Five neutrons in the 0j15/2 shell with a Gaussian force: bounds on the lowest I = 7/2 level

Five neutrons occupy one j = 15/2 orbit, a finite basis of 16 states. In MeV,
H = −2 n₀ − 1.85 n₂ − 1.58 n₄ − 1.29 n₆ − 1.08 n₈ − 0.97 n₁₀ − 0.99 n₁₂ − 1.27 n₁₄,
where n_J counts the pairs of angular momentum J = 0, 2, …, 14. The pair energies come, scaled and rounded, from an attraction ∝ exp(−r²/μ²) that is the same in all partial waves, with μ = 2 in units of the oscillator length. Bound E, the lowest of the eight levels with total spin I = 7/2.

Bounds are rounded outwards (lower ones down, upper ones up), and the certificate's collected terms down. Gaps and percentages come from the printed numbers.

⟨H⟩ depends only on the mean n_J ≥ 0, so minimizing it under any conditions that every state obeys bounds E from below. There are 5·4/2 = 10 pairs, so E ≥ 10·(−2) = −20. Written as a sum over pairs, I² fixes X = 6 n₂ + 20 n₄ + 42 n₆ + 72 n₈ + 110 n₁₀ + 156 n₁₂ + 210 n₁₄ at I(I + 1) + 5·3·j(j + 1) = 63/4 + 3825/4 = 972. These sum rules give −16.63, at n₀ = 188/35 and n₁₄ = 162/35.

The square of the rank-k multipole operator (k = 2, …, 15) can't be negative. Recoupled into pairs, it is G_k = 5 + 2 Σ R_k(J) n_J ≥ 0, with R_k(J) = −16{15/2 15/2 J; 15/2 15/2 k} (a 6j symbol). With v particles unpaired (the seniority), the quasi-spin Casimir gives n₀ = (5 − v)(13 − v)/32. The levels divide into 1 with v = 3 and 7 with v = 5, so n₀ ≤ 5/8.

Of these 15 inequalities the minimum violates eight. Each step imposes the violated one that raises the bound most. Only the closest runners-up are named, and bounds come from the unrounded minima.
1. G₃ = 5 − (881790 n₀ + 642694 n₂ + 194470 n₄ − 236642 n₆ − 400722 n₈ − 164970 n₁₀ + 294294 n₁₂ + 248430 n₁₄)/440895 is −8.35 there. Imposing G₃ ≥ 0 gives E ≥ −14.57, at n₀ ≈ 0.0585, n₄ ≈ 5.87 and n₁₄ ≈ 4.07. In its place, G₁₅ (which was −5.7) would give −15.08, G₅ (which was −9.8) would give −15.42 and n₀ ≤ 5/8 would give −16.00.
2. G₆ = 5 + (125970 n₀ + 21242 n₂ − 55590 n₄ + 4802 n₆ + 39882 n₈ − 36270 n₁₀ + 16354 n₁₂ − 38870 n₁₄)/62985 is −2.58 there. Imposing G₆ ≥ 0 gives E ≥ −14.56, at n₀ ≈ 0.647, n₄ ≈ 4.40, n₆ ≈ 0.932 and n₁₄ ≈ 4.02. In its place, G₁₄ (which was −0.40) would give −14.57.
3. Imposing n₀ ≤ 5/8 gives E ≥ −14.56, at n₀ = 5/8, n₂ ≈ 0.0433, n₄ ≈ 4.37, n₆ ≈ 0.942 and n₁₄ ≈ 4.02.
Now all 15 hold. For a certificate, subtract the conditions with rounded multipliers, collect terms, and give all 10 pairs the lowest coefficient:
H ≥ H − 0.2495 G₃ − 0.00708 G₆ − 0.01576 (5/8 − n₀) − 0.001782 (X − 972)
≥ 0.4393 − 1.4994 n₀ − 1.4994 n₂ − 1.4994 n₄ − 1.4993 n₆ − 1.4396 n₈ − 1.2553 n₁₀ − 1.1033 n₁₂ − 1.4993 n₁₄
≥ 0.4393 − 10·1.4994 ≥ −14.56.
Leaving out one group at a time, the linear program falls to −16.00 without the odd-rank G_k, to −14.57 without the even-rank G_k and by just 0.0003 (before rounding) without seniority.

Trial states in this sector bound E from above. The one of seniority 3, with n_J ≈ 0.63, 0.33, 1.29, 0.73, 1.73, 2.41, 1.50, 1.38, gives E ≤ −12.29. The best I = 7/2 vector in 178 determinants (40 ms), with n_J ≈ 0.04, 1.06, 2.20, 0.77, 1.28, 1.48, 0.59, 2.58, gives E ≤ −13.18. (A state of greatest G₂ does as well, to two decimals.) The best vector's excess of 1.38 MeV over −14.56 comes from the certificate's terms (multiplier times value in the unrounded state), led by 0.2495·2.70 for G₃ (49%), 0.2441·1.48 for n₁₀ (26%), 0.3961·0.592 for n₁₂ (17%) and 0.0598·1.28 for n₈ (6%).

For O of the form a†a†a† (T1) or a†a†a (T2), the three-body terms of O†O + OO† ≥ 0 cancel, which leaves 40 matrix conditions on the n_J, of size ≤ 8. Step 3 violates 17, above all T2 at rank 19/2. That one implies 68 n₀ + 144 n₂ − 56 n₄ + 36 n₆ + 64 n₈ − 2 n₁₀ + 49 n₁₂ − 7 n₁₄ ≥ 0, where step 3 has −190, and this cut alone gives −14.55. With all 40, a minimum (uncertified) has n_J ≈ 0.63, 1.09, 1.88, 1.51, 0.97, 0.03, 0.51, 3.39.
conditions | E ≥ | gap | time
sum rules | −16.63 | 265% | <1 ms
linear program | −14.56 | 106% | 1 ms
+ T1 | −14.56 | 106% | 20 ms
+ T2 | −14.07 | 68% | 80 ms
Gaps to the upper bound are shares of the 1.30 MeV of binding below −11.88, the mean energy of all states. So −14.07 ≤ E ≤ −13.18 MeV, with the lower bound from the T2 row, whose own certificate isn't printed.

Adding ⟨H⟩ ≤ −13.18 and extremizing each n_J encloses its mean in the true lowest state.
J | linear program | + T1, T2
0 | 0.00 to 0.63 | 0.00 to 0.63
2 | 0.00 to 3.38 | 0.00 to 2.57
4 | 0.00 to 5.06 | 0.00 to 3.51
6 | 0.00 to 4.92 | 0.00 to 3.79
8 | 0.00 to 4.14 | 0.00 to 3.50
10 | 0.00 to 4.34 | 0.00 to 3.05
12 | 0.00 to 3.43 | 0.00 to 2.74
14 | 1.48 to 4.03 | 1.68 to 3.43